11 particles with the Yukawa repulsion exp(−2r)/r in a periodic 2D cell

11 identical classical particles lie in a periodic cell of area 11, which is a 60° rhombus. They and their images interact by v(r) = exp(−2r)/r. Enclose e₀, the least value of the energy per particle e.

Bounds, including those on the frustration, are rounded outwards (lower ones down, upper ones up). Gaps come from the printed bounds.

The edges are 3.564, 3.564, and the wave exp(2πik·x) with indices (n₁ n₂) has k² = q/9.526, where q = n₁² + n₂² − n₁n₂. Take Ewald's split v = s + w with s = ∫ exp(−τr²) exp(−1/τ) dτ/√(πτ) over τ > π, and let a hat denote the Fourier transform. Then e = b + ½ Σ s(r) + ½ Σ m ŵ(k). The first sum is over a particle's partners and images, averaged over particles, and the second over k ≠ 0, with m = |Σ exp(2πik·x)|²/121. The constant is b = [ŵ(0) − w(0)]/2 = 0.36505. Both sums are nonnegative, so e₀ ≥ 0.3650.

A Bravais lattice fits if its reciprocal basis has integer indices with determinant ±11. The best found are:
basis | q | first three r (partners) | ½ Σ s | ½ Σ m ŵ | e, at most
(1 3) (4 1) | 7, 13 | 0.857 (2), 1.168 (2), 1.412 (2) | 0.03153 | 0.02624 | 0.4229
(1 2) (6 1) | 3, 31 | 0.561 (2), 1.122 (2), 1.684 (2) | 0.236 | 0.167 | 0.769
(1 0) (6 11) | 1, 91 | 0.324 (2), 0.648 (2), 0.972 (2) | 1.26 | 0.67 | 2.30
The best of 303 numerical descents is lower by 0.0181. A particle's nearest partners average 1.64 at 0.94–0.95, 0.55 at 0.99, 1.09 at 1.06, 0.55 at 1.11, 1.09 at 1.16 and 0.55 at 1.29, and its verified energy gives e₀ ≤ 0.4048.

Following Delsarte and Yudin, move a function g(x) = Σ g_k cos(2πk·x)/11 from the first sum to the second. Both stay nonnegative if g lies below s summed over images and g_k ≥ −ŵ(k), and the bound rises by [g₀ − g(0)]/2. Linear programs find g, and Taylor bounds on boxes prove the inequality. Gaps are relative to the 0.0398 between b and the upper bound. Unused waves have g_k = 0, so their ½ Σ m ŵ is dropped, which is listed for the best trial on the same scale. The relaxed (dual) optimum can give an unused wave an impossible m ≤ −0.002, and the first with k² < 5.5 is named.
q up to | waves | lower bound | gap | dropped | violated | seconds
3 | 12 | 0.3707 | 86% | 45% | m(2 2) = −0.31 | 0.07
4 | 18 | 0.3792 | 64% | 41% | m(3 2) = −0.11 | 0.1
9 | 36 | 0.3881 | 42% | 15% | m(5 3) = −0.12 | 0.1
21 | 84 | 0.3961 | 22% | under 0.1% | m(6 4) = −0.042 | 0.1
31 | 120 | 0.3961 | 22% | under 0.1% | m(8 5) = −0.031 | 0.07
48 | 168 | 0.3962 | 22% | under 0.1% | m(8 5) = −0.031 | 0.1
So 0.3962 ≤ e₀ ≤ 0.4048.

Some waves of the best certificate, with m averaged over those related by symmetry (uncertified; 0 means zero within the solvers' tolerance):
indices | number | q | k | ŵ | ŵ + g_k | m, relaxed | m, trial
(1 1) | 6 | 1 | 0.324 | 0.561 | 0.564 | 0 | 0.00061
(2 1) | 6 | 3 | 0.561 | 0.164 | 0.145 | 0 | 0.00077
(2 2) | 6 | 4 | 0.648 | 0.0974 | 0.0768 | 0 | 0.0057
(3 2) | 12 | 7 | 0.857 | 0.0240 | 0.00467 | 0 | 0.042
(3 3) | 6 | 9 | 0.972 | 0.0101 | 0 | 0.28 | 0.14
(4 2) | 6 | 12 | 1.122 | 0.00296 | 0 | 0.64 | 0.61
(4 3) | 12 | 13 | 1.168 | 0.00199 | 0 | 0.024 | 0.040
(4 4) | 6 | 16 | 1.296 | 0.000616 | 0 | 0.076 | 0.063
(5 3) | 12 | 19 | 1.412 | 0.000197 | 0.0021 | 0 | 0.0012
Over all waves, and from unrounded values, the trial's ½ Σ (ŵ + g_k) m is 48% of the gap, with 15% from (2 2), and its pairs' s − g is the rest.

The infinite triangular crystal has e = 0.39354. This cell provably frustrates it, by between 0.0026 and 0.012 per particle.